Ground-state bootstrap of two coupled Kerr oscillators with one-photon driving

Bosonic modes a and b have, with no cut-off on the number of quanta,
  H = a†²a² − 3(a† + a) + b†²b² − 3(b† + b) − (a†b† + ab).
Bound its lowest eigenvalue E₀ on both sides.

Bounds, including derived ones, are rounded outwards (lower ones down, upper ones up). Widths and growth factors come from the printed numbers, and keep two significant digits.

Means are taken in a ground state, averaged over (a, b) → (b, a) and complex conjugation, so they are real. The equations of motion are
  [a, H] = 2a†a² − b† − 3
  [b, H] = 2b†b² − a† − 3
Stationarity, ⟨[O, H]⟩ = 0, gives
  O = a: 2⟨a†a²⟩ − ⟨b⟩ − 3 = 0
  O = a²: 4⟨a†a³⟩ + 2⟨a²⟩ − 2⟨b†a⟩ − 6⟨a⟩ = 0
  O = ab: 2⟨a†a²b⟩ + 2⟨b†ab²⟩ − ⟨a†a⟩ − ⟨b†b⟩ − 3⟨a⟩ − 3⟨b⟩ − 1 = 0
  O = b: 2⟨b†b²⟩ − ⟨a⟩ − 3 = 0
No operator lowers the ground energy, so ⟨O†[H, O]⟩ ≥ 0:
  O = a: −2⟨a†²a²⟩ + ⟨ab⟩ + 3⟨a⟩ ≥ 0
  O = a†: 2⟨a†²a²⟩ + 4⟨a†a⟩ − ⟨ab⟩ − 3⟨a⟩ ≥ 0
  O = a†a: ⟨ab⟩ + 3⟨a⟩ ≥ 0
  O = a†b: 2⟨a†²b†a²b⟩ − 2⟨a†b†²ab²⟩ + ⟨a†a²b⟩ + 4⟨a†b†ab⟩ − ⟨b†ab²⟩ − 2⟨b†²b²⟩ + 3⟨a†ab⟩ − 3⟨b†ab⟩ + 2⟨ab⟩ + 3⟨b⟩ ≥ 0

For a short certificate, H equals −14.54 + v†Gv, where the positive pivots of G's Gaussian elimination show that it is a sum of squares:
  v = (b†b, a†a, b, a, b†, a†, 1), G = [1, 0, 0.698, 0.166, −0.698, −0.166, −1.87; 0, 1, 0.166, 0.698, −0.166, −0.698, −1.87; 0.698, 0.166, 2.031, −0.092, 0, −0.5, −3.52; 0.166, 0.698, −0.092, 2.031, −0.5, 0, −3.52; −0.698, −0.166, 0, −0.5, 0.709, 0.092, 1.218; −0.166, −0.698, −0.5, 0, 0.092, 0.709, 1.218; −1.87, −1.87, −3.52, −3.52, 1.218, 1.218, 13.122], pivots ≈ 1.0, 1.0, 1.5, 1.4, 0.0022, 0.0012, 0.037
So E₀ ≥ −14.54.

By themselves, squares O†O with O above degree 2 add nothing, since their leading terms can't cancel. They count in the rows that impose both ⟨O†O⟩ ≥ 0 and ⟨O†[H, O]⟩ ≥ 0. The table has the least and greatest ⟨H⟩ that the constraints allow, for all O up to a degree, from exactly checked semidefinite duals. The width between them is relative to 1.07, the best upper bound's gain over the best coherent state, whose energy is about −13.270.

constraints | free moments | lower | upper | width | seconds
squares only | 21 | −14.3422 | none | — | 0.02
both, degree 2 | 29 | −14.3422 | −14.144 | 0.19 | 0.06
both, degree 3 | 66 | −14.34097770 | −14.3409709 | 6.4×10⁻⁶ | 0.4
both, degree 4 | 123 | −14.34097693 | −14.34097692 | 9.3×10⁻⁹ | 5

A trial state with 30 oscillator states a mode gives E₀ ≤ −14.34097692. With constraints left out at degree 3, each bound's distance from the opposite end of the best interval, [−14.34097693, −14.34097692], grows by the factor in brackets:

restriction | lower | upper
O above degree 2 only annihilates | −14.34184 (×1100) | −14.328 (×2200)
O above degree 2 has at most one creation operator | −14.34131 (×430) | −14.3393 (×280)
no O above degree 2 mixes modes | −14.341045 (×87) | −14.34014 (×140)
⟨O†[H, O]⟩ ≥ 0 only to degree 2, stationarity kept | −14.341043 (×85) | −14.3398 (×200)
⟨O†O⟩ only to degree 2 | −14.34176 (×1000) | −14.3350 (×990)

With ⟨H⟩ at most the trial state's energy, the constraints bound other means, beside uncertified values.

mean of | certified at degree 3 | an optimum with squares only
a†a | [1.86060, 1.86061] | 1.86
a†²a² | [2.63445, 2.63446] | 2.63
a† + a | [2.64501, 2.64502] | 2.64
a†² + a² | [2.90884, 2.90885] | 2.91
a†b + b†a | [3.37246, 3.37247] | 3.37
a†b† + ab | [3.73979, 3.73981] | 3.74
a†b†ab | [3.67376, 3.67378] | 3.68

The best coherent state, rounded to a = 1.3 and b = 1.3, gives E₀ ≤ −13.267. The ratio ⟨a†²a²⟩/⟨a†a⟩² is in [0.7609, 0.7611], so the number distribution is narrower than Poisson's. The variance of a + a† is in [0.6339, 0.6340], below the vacuum's 1. The covariance of a†a and b†b is positive, in [0.21189, 0.21195].